Ground-state bootstrap of two coupled Kerr oscillators

Bosonic modes a and b have, with no cut-off on the number of quanta,
  H = a†²a² − 2a†a + b†²b² − 2b†b − (a†b†a + a†ab) + 2(a†b + b†a).
Bound its lowest eigenvalue E₀ on both sides.

Bounds, including derived ones, are rounded outwards (lower ones down, upper ones up). Widths and growth factors come from the printed numbers, and keep two significant digits.

Means are taken in a ground state, averaged over complex conjugation, so they are real. The equations of motion are
  [a, H] = 2a†a² − b†a − ab − 2a + 2b
  [b, H] = 2b†b² − a†a + 2a − 2b
Stationarity, ⟨[O, H]⟩ = 0, gives
  O = a: 2⟨a†a²⟩ − ⟨ab⟩ − ⟨b†a⟩ − 2⟨a⟩ + 2⟨b⟩ = 0
  O = b: 2⟨b†b²⟩ − ⟨a†a⟩ + 2⟨a⟩ − 2⟨b⟩ = 0
  O = a²: 4⟨a†a³⟩ − 2⟨a²b⟩ − 2⟨b†a²⟩ − 2⟨a²⟩ + 4⟨ab⟩ = 0
  O = a†b: −2⟨a†b†a²⟩ + 2⟨b†²ab⟩ − ⟨a†a²⟩ + ⟨b†ab⟩ + ⟨b†²a⟩ + 2⟨a†a⟩ − 2⟨b†b⟩ = 0
  O = ab: 2⟨a†a²b⟩ + 2⟨b†ab²⟩ − ⟨a†a²⟩ − ⟨ab²⟩ − ⟨b†ab⟩ + 2⟨a²⟩ − 4⟨ab⟩ + 2⟨b²⟩ − ⟨a⟩ = 0
No operator lowers the ground energy, so ⟨O†[H, O]⟩ ≥ 0:
  O = a: −2⟨a†²a²⟩ + 2⟨a†ab⟩ + 2⟨a†a⟩ − 2⟨b†a⟩ ≥ 0
  O = a†: 2⟨a†²a²⟩ − 2⟨a†ab⟩ + 2⟨a†a⟩ + 2⟨b†a⟩ − 2⟨b⟩ − 2 ≥ 0
  O = b: −2⟨b†²b²⟩ + ⟨a†ab⟩ − 2⟨b†a⟩ + 2⟨b†b⟩ ≥ 0
  O = b†: 2⟨b†²b²⟩ − ⟨a†ab⟩ + 2⟨b†a⟩ + 2⟨b†b⟩ − 2 ≥ 0
  O = a†a: −2⟨b†a⟩ ≥ 0
  O = a†b: 2⟨a†²b†a²b⟩ − 2⟨a†b†²ab²⟩ + ⟨a†²a²b⟩ − 2⟨a†b†ab²⟩ − 2⟨a†b†a²⟩ + 4⟨a†b†ab⟩ + 2⟨b†²ab⟩ − 2⟨b†²b²⟩ + 2⟨a†ab⟩ − 2⟨b†b²⟩ − 2⟨b†a⟩ ≥ 0

For a short certificate, H equals −20.5 + v†Gv, where the positive pivots of G's Gaussian elimination show that it is a sum of squares:
  v = (b†b, a†a, b, a, b†, a†, 1), G = [1, 0, 0.7799, 0.1994, −0.7799, −0.1994, −3.468; 0, 1, −0.925, −0.5473, −0.075, 0.5473, −2.315; 0.7799, −0.925, 3.1439, 1.751, 0, −0.2243, −1.696; 0.1994, −0.5473, 1.751, 1.1415, 0.2243, 0, 0.144; −0.7799, −0.075, 0, 0.2243, 0.7921, 0.249, 2.4759; −0.1994, 0.5473, −0.2243, 0, 0.249, 0.4885, −0.6913; −3.468, −2.315, −1.696, 0.144, 2.4759, −0.6913, 19.2194], pivots ≈ 1.0, 1.0, 1.7, 0.096, 0.0042, 0.0030, 0.10
So E₀ ≥ −20.5.

By themselves, squares O†O with O above degree 2 add nothing, since their leading terms can't cancel. They count in the rows that impose both ⟨O†O⟩ ≥ 0 and ⟨O†[H, O]⟩ ≥ 0. The table has the least and greatest ⟨H⟩ that the constraints allow, for all O up to a degree, from exactly checked semidefinite duals. The width between them is relative to 3.27, the best upper bound's gain over the best coherent state, whose energy is about −16.877.

constraints | free moments | lower | upper | width | seconds
squares only | 37 | −20.162 | none | — | 0.05
both, degree 2 | 52 | −20.161 | −6.52 | 4.2 | 0.2
both, degree 3 | 121 | −20.147590 | −20.124 | 0.0072 | 2
both, degree 4 | 229 | −20.14754165 | −20.1475338 | 2.4×10⁻⁶ | 23

A trial state with 30 oscillator states a mode gives E₀ ≤ −20.14754121. With constraints left out at degree 3, each bound's distance from the opposite end of the best interval, [−20.14754165, −20.14754121], grows by the factor in brackets:

restriction | lower | upper
O above degree 2 only annihilates | −20.1545 (×140) | −9.90 (×440)
O above degree 2 has at most one creation operator | −20.1500 (×50) | −13.77 (×270)
no O above degree 2 mixes modes | −20.14830 (×16) | −17.14 (×130)
⟨O†[H, O]⟩ ≥ 0 only to degree 2, stationarity kept | −20.14822 (×14) | −14.24 (×250)
⟨O†O⟩ only to degree 2 | −20.1544 (×140) | −19.31 (×36)

With ⟨H⟩ at most the trial state's energy, the constraints bound other means, beside uncertified values.

mean of | certified at degree 3 | an optimum with squares only
a†a | [4.10867, 4.10878] | 4.11
b†b | [3.46201, 3.46207] | 3.46
a†²a² | [13.88803, 13.88870] | 13.87
a† + a | [−3.77940, −3.77926] | −3.77
a†² + a² | [5.71215, 5.71247] | 5.67
a†b + b†a | [−7.15727, −7.15709] | −7.15
a†b† + ab | [−6.44233, −6.44201] | −6.41
a†b†ab | [13.87859, 13.87903] | 13.88

The best coherent state, rounded to a = −1.9 and b = 1.8, gives E₀ ≤ −16.846. The ratio ⟨a†²a²⟩/⟨a†a⟩² is in [0.8226, 0.8228], so the number distribution is narrower than Poisson's. The variance of a + a† is in [0.6456, 0.6473], below the vacuum's 1. The covariance of a†a and b†b is negative, in [−0.3463, −0.3452].